Rabi model with a Kerr term: bounds on ⟨a†²a²⟩

A doublet (σz = ±1, σ₊ = σ₋† = |↑⟩⟨↓|) couples to an untruncated oscillator a. In units of a's quantum,
H = a†a + 0.5σz + 0.25a†²a² + 0.8(a + a†)(σ₊ + σ₋).
Enclose ⟨a†²a²⟩ in the lowest of the states that H connects to |0,↓⟩ (no quanta).

Bounds are rounded outwards (lower ones down, upper ones up), and pivots are rounded down. Widths come from the printed numbers.

aσ₊ annihilates |0,↓⟩, and a†σ₊ and a†σ₋ alternately generate |0,↓⟩, |1,↑⟩, |2,↓⟩, |3,↑⟩, |4,↓⟩, …. In this chain d(n) = ⟨n|H|n⟩ and β(n) = ⟨n−1|H|n⟩², counting sites from 0.
|2j,↓⟩: d(2j) = 2j − 0.5 + 0.25(2j)(2j−1) = j² + 1.5j − 0.5, β(2j) = 0.64(2j).
|2j+1,↑⟩: d(2j+1) = (2j+1) + 0.5 + 0.25(2j+1)(2j) = j² + 2.5j + 1.5, β(2j+1) = 0.64(2j+1).
Thus d = −0.5, 1.5, 2, 5, 6.5, 10.5, 13, 18, … and β = 0, 0.64, 1.28, 1.92, 2.56, 3.2, 3.84, 4.48, ….

The lowest state is a trial state for H + εa†²a², whose lowest level therefore obeys E(ε) ≤ E(0) + ε⟨a†²a²⟩. So E(0) is needed from above, and E(±ε) from below. The state ψ = (100, −44, 20, −5, 1) has Σψ² = 12362 and Σdψ² = −5000 + 2904 + 800 + 125 + 6.5 = −1164.5, and the links subtract 2(4400√0.64 + 880√1.28 + 100√1.92 + 5√2.56) ≥ 9324.3, so ⟨H⟩ ≤ (−1164.5 − 9324.3)/12362 ≤ −0.8484. Its own value of a†²a², (800 + 150 + 12)/12362 ≈ 0.0778, is no bound.

For ε = 0.05, d(2j) = 1.2j² + 1.4j − 0.5 and d(2j+1) = 1.2j² + 2.6j + 1.5. For any weight q > 0, a link can lower the energy by at most qψ(n)² + (β/q)ψ(n−1)², by a completed square. So H ≥ diag R, with R(n) = d(n) − q(n) − β(n+1)/q(n+1) and q(0) = 0. The weights q(2j) = 1.6(2j) and q(2j+1) = 1.6(2j+1) give
R(2j) = 1.2j² + 1.4j − 0.5 − 1.6(2j) − 0.4 = 1.2j² − 1.8j − 0.9,
R(2j+1) = 1.2j² + 2.6j + 1.5 − 1.6(2j+1) − 0.4 = 1.2j² − 0.6j − 0.5.
Beyond site 4, R(n) ≥ R(5) = 3.1 ≥ x = −0.8451, so there the pivots of H − x, eliminated inwards by p(n) = d(n) − x − β(n+1)/p(n+1), are at least q(n). From q(5) = 8, rounding down:
p(4): 7.9451 − 3.2/8 → 7.5451
p(3): 6.1451 − 2.56/7.5451 → 5.8058
p(2): 2.9451 − 1.92/5.8058 → 2.6143
p(1): 2.3451 − 1.28/2.6143 → 1.8554
p(0): 0.3451 − 0.64/1.8554 → 0.0001
All are positive, so E(0.05) ≥ −0.8451.

For ε = −0.05, d(2j) = 0.8j² + 1.6j − 0.5 and d(2j+1) = 0.8j² + 2.4j + 1.5. The same q gives R(2j) = 0.8j² − 1.6j − 0.9 and R(2j+1) = 0.8j² − 0.8j − 0.5. Beyond site 4, R(n) ≥ R(5) = 1.1 ≥ x = −0.8528, and from q(5) = 8:
p(4): 6.7528 − 3.2/8 → 6.3528
p(3): 5.5528 − 2.56/6.3528 → 5.1498
p(2): 2.7528 − 1.92/5.1498 → 2.3799
p(1): 2.3528 − 1.28/2.3799 → 1.8149
p(0): 0.3528 − 0.64/1.8149 → 0.0001
So E(−0.05) ≥ −0.8528.

Hence ⟨a†²a²⟩ ≥ (−0.8451 + 0.8484)/0.05 = 0.066 and ⟨a†²a²⟩ ≤ (−0.8484 + 0.8528)/0.05 = 0.088. With more digits in the energies, and ⟨a†²a²⟩ ≈ 0.0766 as the scale:
last site kept | ε | lower | upper | width/⟨a†²a²⟩
2 | ±0.1 | −0.06 | 6.62 | 87
2 | ±0.01 | −1.06 | 1.19 | 29
2 | ±0.001 | −11.2 | 11.3 | 294
4 | ±0.1 | 0.067 | 0.090 | 0.30
4 | ±0.01 | 0.071 | 0.082 | 0.14
4 | ±0.001 | 0.036 | 0.118 | 1.1
7 | ±0.1 | 0.067 | 0.089 | 0.29
7 | ±0.01 | 0.0756 | 0.0777 | 0.027
7 | ±0.001 | 0.07650 | 0.07672 | 0.0029

The curvature −E″(0) ≈ 0.20 adds about 0.20|ε| to the width at small ε, while errors in the energies are divided by |ε|. From the row with last site 7 and ε = ±0.001, 0.07650 ≤ ⟨a†²a²⟩ ≤ 0.07672.